Freezing one spin at a time: a lower bound for a 15-site piece of the square lattice in the Hubbard model

The sites, with one orbital each, lie on a square grid:

 1   2   3   4   5
     6   7   8   9  10
                11  12  13
                    14  15

The 19 nearest-neighbour bonds are 1–2–3–4–5, 6–7–8–9–10, 11–12–13, 14–15, 2–6, 3–7, 4–8, 5–9, 9–11, 10–12, 12–14 and 13–15. The Hamiltonian is H = −t Σ hᵢⱼ + U Σ nᵢ↑nᵢ↓, where hᵢⱼ = Σσ (c†ᵢσ cⱼσ + h.c.) hops along a bond. Here t = 1 and U = 4, so energies are in units of t.

We bound E₀, the lowest energy of this finite lattice model with 14 electrons, from below using only 15×15 matrices.

Bounds are rounded outwards (lower ones down, upper ones up), unless marked “about”. Gaps and percentages come from the printed numbers.

The one-electron levels are ±2.788, ±2.396, ±1.834, ±1.169, ±0.794, ±0.352 and 0 (three times), so 14 free electrons leave an open shell, with two in the three orbitals at 0. Minimizing the one-body part and the interaction separately gives about −18.67. From above, the best determinant found, which breaks spin symmetry with |n↑ − n↓| up to 0.88, gives −8.985 and a matrix-product state of bond dimension 200 gives E₀ ≤ −10.331, a correlation energy of 1.346.

Every multiplet has a state with seven electrons of each spin. Write H = H↑ + H↓, where H↑ has the up spins' one-body terms and half of the interaction. The down electrons don't move in H↑ (a Falicov–Kimball model), so its minimum is found by freezing them on seven sites, raising those by 2, and filling the lowest seven levels. H↓ has the same minimum. There are 6,435 patterns, in 3,465 symmetry classes, and all were bounded in interval arithmetic in 0.2 s. These are the lowest eight and the highest two. A bond is cut if just one of its ends holds a frozen electron.

frozen on | equivalent patterns | bonds cut | moving electrons there | energy ≥
{1, 3, 5, 6, 8, 10, 11} | 1 | 15 | 0.95 | −6.2534
{1, 3, 5, 6, 8, 13, 14} | 1 | 15 | 0.97 | −6.2134
{1, 3, 6, 10, 11, 13, 14} | 1 | 14 | 0.93 | −6.0794
{1, 5, 8, 10, 11, 13, 14} | 1 | 14 | 0.92 | −6.0776
{2, 3, 5, 6, 8, 10, 11} | 1 | 13 | 1.02 | −5.9963
{3, 5, 8, 10, 11, 13, 14} | 1 | 16 | 0.98 | −5.9940
{2, 3, 7, 10, 11, 13, 14} | 1 | 13 | 1.05 | −5.9886
{1, 5, 6, 10, 11, 13, 14} | 1 | 13 | 0.94 | −5.9858
{6, 7, 8, 9, 10, 13, 15} | 4 | 8 | 1.23 | −4.7489
{3, 4, 7, 8, 10, 12, 13} | 4 | 8 | 1.61 | −4.7182

With {1, 3, 5, 6, 8, 10, 11} frozen, the filled levels are −2.220, −1.861, −1.232, −0.601, −0.278, −0.061 and 0, and the next is 1.677. Before rounding, the filled levels add up to the table's first energy, so E₀ ≥ 2×(−6.2534) = −12.5068. That closes 74% of the distance from −18.67 to the upper bound and leaves 162% of the correlation energy.

Nothing yet makes the frozen and the moving electrons share one density, as the two spins do at Sᶻ = 0 in any multiplet. Adding Σ wᵢ(nᵢ↑ − nᵢ↓) to H↑ and subtracting it from H↓ leaves H unchanged, and keeps the halves mirror images. A moving electron now pays wᵢ and a frozen one −wᵢ. The table gives mean densities per spin and site for the pattern above, each rounded on its own, and tuned values of w, with w₁ = 0.

equivalent sites | frozen | moving | trial state | w
1 | 1 | 0.10 | 0.47 | 0
2 | 0 | 0.78 | 0.47 | 0.13
3 | 1 | 0.17 | 0.43 | 0.02
4 | 0 | 0.81 | 0.46 | 0.08
5 | 1 | 0.14 | 0.47 | 0.04
6 | 1 | 0.14 | 0.48 | 0.03
7 | 0 | 0.81 | 0.48 | 0.09
8 | 1 | 0.17 | 0.45 | 0.07
9 | 0 | 0.77 | 0.42 | 0.14
10, 11 | 1 | 0.12 | 0.47 | 0.01
12 | 0 | 0.72 | 0.45 | 0.11
13, 14 | 0 | 0.74 | 0.49 | 0.02
15 | 0 | 0.68 | 0.48 | 0.1

lowest patterns now | bonds cut | filled levels' sum ≥ | Σw over the pattern | energy ≥
{2, 4, 9, 10, 11, 13, 14} | 14 | −5.4808 | 0.41 | −5.8908
{3, 5, 6, 8, 9, 12, 15} | 16 | −5.3781 | 0.51 | −5.8881
{1, 3, 5, 6, 8, 10, 11} | 15 | −5.7056 | 0.18 | −5.8856
{2, 4, 7, 10, 11, 13, 14} | 17 | −5.5252 | 0.36 | −5.8852
{2, 5, 6, 9, 10, 12, 15} | 11 | −5.3250 | 0.56 | −5.8850
{1, 3, 6, 8, 9, 12, 15} | 17 | −5.4149 | 0.47 | −5.8849

So E₀ ≥ 2×(−5.8908) = −11.7816, and the gap shrinks by 33%, to 108% of the correlation energy. For other U and electron numbers N the same steps give:

U | N | a lowest pattern at w = 0 | bonds cut | E₀ ≥ | with tuned w | E₀ ≤ (determinant)
−4 | 14 | {2, 4, 7, 9, 12, 13, 14} | 17 | −38.626 | −38.442 | −35.611
0.5 | 14 | {1, 3, 5, 6, 8, 10, 11} | 15 | −17.503 | −17.353 | −17.142
2 | 14 | {1, 3, 5, 6, 8, 10, 11} | 15 | −14.855 | −14.392 | −12.799
8 | 14 | {1, 3, 5, 6, 8, 10, 11} | 15 | −9.768 | −8.930 | −5.657
16 | 14 | {1, 3, 5, 6, 8, 10, 11} | 15 | −7.360 | −6.759 | −3.830
4 | 8 | {1, 5, 7, 10} | 8 | −14.624 | −14.008 | −12.166
4 | 10 | {1, 10, 11, 13, 15} | 7 | −14.952 | −14.013 | −11.754
4 | 12 | {1, 5, 10, 11, 13, 14} | 11 | −14.223 | −13.193 | −10.537
4 | 16 | {2, 4, 7, 9, 12, 13, 14, 15} | 15 | −8.507 | −7.782 | −4.985
4 | 18 | {2, 3, 4, 6, 7, 8, 9, 12, 15} | 11 | −2.223 | −1.193 | 1.463
4 | 20 | {2, 3, 4, 5, 6, 7, 8, 9, 12, 13} | 7 | 5.048 | 5.987 | 8.246